A moment bootstrap for the spinless t–V model on a branched chain with four sites per cell at n = 1/2

Spinless fermions move on an infinite one-dimensional lattice with sites A, B, C and D in each cell. Each cell's bonds, with the far end's cell offset in brackets, are of three types:
  α: A–C
  β: A–D
  γ: B–D, D–B(1)
Coordination numbers are 2 for A and B, 1 for C, and 3 for D.

  H = Σ_bonds [−t T_ij + V q_i q_j],

with T_ij = c†_i c_j + h.c. and q_i = n_i − ½. Here t = 1 and V = 2. There are n = 1/2 fermions per site, or 2 per cell, and e is the ground-state energy per site. Which families of operators raise the lower bound on e most?

Bounds on e are rounded outwards (lower ones down, upper ones up), and a tiny safety margin can shift even round values. Gaps and percentages come from the rounded bounds.

For any operators O_a, the matrix ⟨O_a† O_b⟩ is positive semidefinite. The expectation values (moments) of a ground state averaged over the symmetries of H, particle–hole included, obey this. So the least energy of all symmetric moments that do, and that have the given density, is a lower bound, which a sum of squares certifies. Sites are named by position, so B1 is site B of cell 1. The equations of motion
  [c(A0), H] = −[c(C0) + c(D0)] + 2 [q(C0) + q(D0)] c(A0),
  [c(B1), H] = −[c(D0) + c(D1)] + 2 [q(D0) + q(D1)] c(B1),
  [c(C0), H] = −c(A0) + 2 q(A0) c(C0)
suggest which O to try.

Positive density matrices on single bonds, kept throughout, give e ≥ −1.5001. At that optimum the amplitudes g = ⟨c†_i c_j⟩ around site D have Σg² = 3 × 0.500² ≈ 0.750, above Pauli's limit ⟨n⟩(1 − ⟨n⟩) = 0.500 × 0.500 ≈ 0.250. Operators are taken from windows: those of radius 0 to 15, counted in bonds, around the sites A0 B0 C0 D0 A1 B1 C1 D1 hold 8, 10, 13, 17, …, 61 and 65 sites. Taking as O every c_i and c†_i in the largest window gives −1.1251. With windows of radius 0, 1, 2, 3, 5, 8, 12 and 15 this bound is −1.1533, −1.1363, −1.1309, −1.1286, −1.1267, −1.1257, −1.1252 and −1.1251.

Upper bounds come from trial states. Uncorrelated sites, filled at random, have energy 0. A Hartree–Fock state with about equal densities on equivalent sites gives e ≤ −0.8575. Matrix-product states of bond dimension 16 and 40 give e ≤ −0.8756 and −0.8759. A gap is the distance from a lower bound to −0.8759, relative to the energy 0.8759 gained over the uncorrelated sites.

Each round now tries every remaining family and keeps the best. One-site operators fill the window of radius 7, and the others that of radius 6, which has 28 bonds. Here a pair i, j is a bond; a triple i, j, k is any three connected sites; l is two bonds from i. Adjoints are included. The 7-site ρ is the density matrix of the sites A0 C0 D0 A1 B1 C1 D1. A ground state also has ⟨[H, O]⟩ = 0, which is tried for number-conserving O of low degree whose equation needs no new moments. Trials above a size limit were skipped. Each entry is the rise of the rounded lower bound, in percent of the distance 0.2492 from −1.1251 to the upper bound, and 0 stands for anything under 0.05.
family | new moments at first | round 1 | round 2 | round 3
{n_i, c†_i c_j} | 204 | 85.6 | 0.8 | 0
c_i c_j | 66 | 0 | 0 | 0
q_i c_j | 282 | 89.3 | kept | kept
q_i q_j | 66 | 0 | 0 | 0
c†_i c_j c_k | 669 | 0 | 5.5 | kept
c_i c_j c_k | 53 | 0 | 0.5 | 0
c†_i c_l | 188 | 0 | 0 | 0
c_i c_l | 99 | 0 | 0 | 0
q_i c_l | 389 | 0 | 3.6 | not tried
7-site ρ | 456 | 73.4 | 2.5 | not tried
⟨[H, O]⟩ = 0 | 0 | no equations | 0.2 | 0.3
Once q_i c_j is in, the gain from c†_i c_j c_k grows from 0% to 5.5%. Once q_i c_j is in, the gain from q_i c_l grows from 0% to 3.6%. Most of what {n_i, c†_i c_j} offered in round 1 is also supplied by q_i c_j. Most of what 7-site ρ offered in round 1 is also supplied by q_i c_j.

In the ladder each row adds to those above it. The last columns are some uncertified means at one optimum. Sums and limits use their unrounded values.
added | moments | largest matrix | seconds for this solve alone | lower bound | gap | T_ij on α | T_ij on β | q_i q_j on β | T_ij on γ | q_i q_j on γ | Σg² | Pauli's limit
bonds only | 6 | 2 | <0.1 | −1.5001 | 71% | 1.000 | 1.000 | −0.250 | 1.000 | −0.250 | 0.750 | 0.250
c_i | 69 | 65 | <0.1 | −1.1251 | 28% | 0.898 | 0.423 | −0.250 | 0.590 | −0.250 | 0.219 | 0.250
q_i c_j | 351 | 121 | 0.3 | −0.9025 | 3.0% | 0.880 | 0.303 | −0.105 | 0.553 | −0.163 | 0.176 | 0.250
c†_i c_j c_k | 1376 | 223 | 4 | −0.8888 | 1.5% | 0.890 | 0.330 | −0.093 | 0.540 | −0.153 | 0.173 | 0.250
⟨[H, O]⟩ = 0 | 1376 | 223 | 4 | −0.8880 | 1.4% | 0.908 | 0.312 | −0.083 | 0.550 | −0.152 | 0.175 | 0.250

From the bound −0.8880 after round 3, leaving out c_i costs 0.2448; q_i c_j costs 0.2357; c†_i c_j c_k costs 0.0141; ⟨[H, O]⟩ = 0 costs 0.0008.

The gap 0.0121 of the best bound splits among the terms of H by the difference of their uncertified means:
term | coefficient per site | mean in the bound | in the best trial state | part of the gap
T_ij on α bonds | −0.25 | 0.9084 | 0.9029 | 0.0014
q_i q_j on α bonds | 0.5 | −0.2293 | −0.2268 | 0.0013
T_ij on β bonds | −0.25 | 0.3125 | 0.3262 | −0.0034
q_i q_j on β bonds | 0.5 | −0.0826 | −0.0836 | −0.0005
T_ij on γ bonds | −0.5 | 0.5496 | 0.5479 | 0.0009
q_i q_j on γ bonds | 1 | −0.1520 | −0.1395 | 0.0125
These approximate parts add up to 0.0122.

Result: −0.8880 ≤ e ≤ −0.8759, a gap of 1.4%. The best mean-field energy found, −0.8575, is too high by 0.0184 to 0.0305.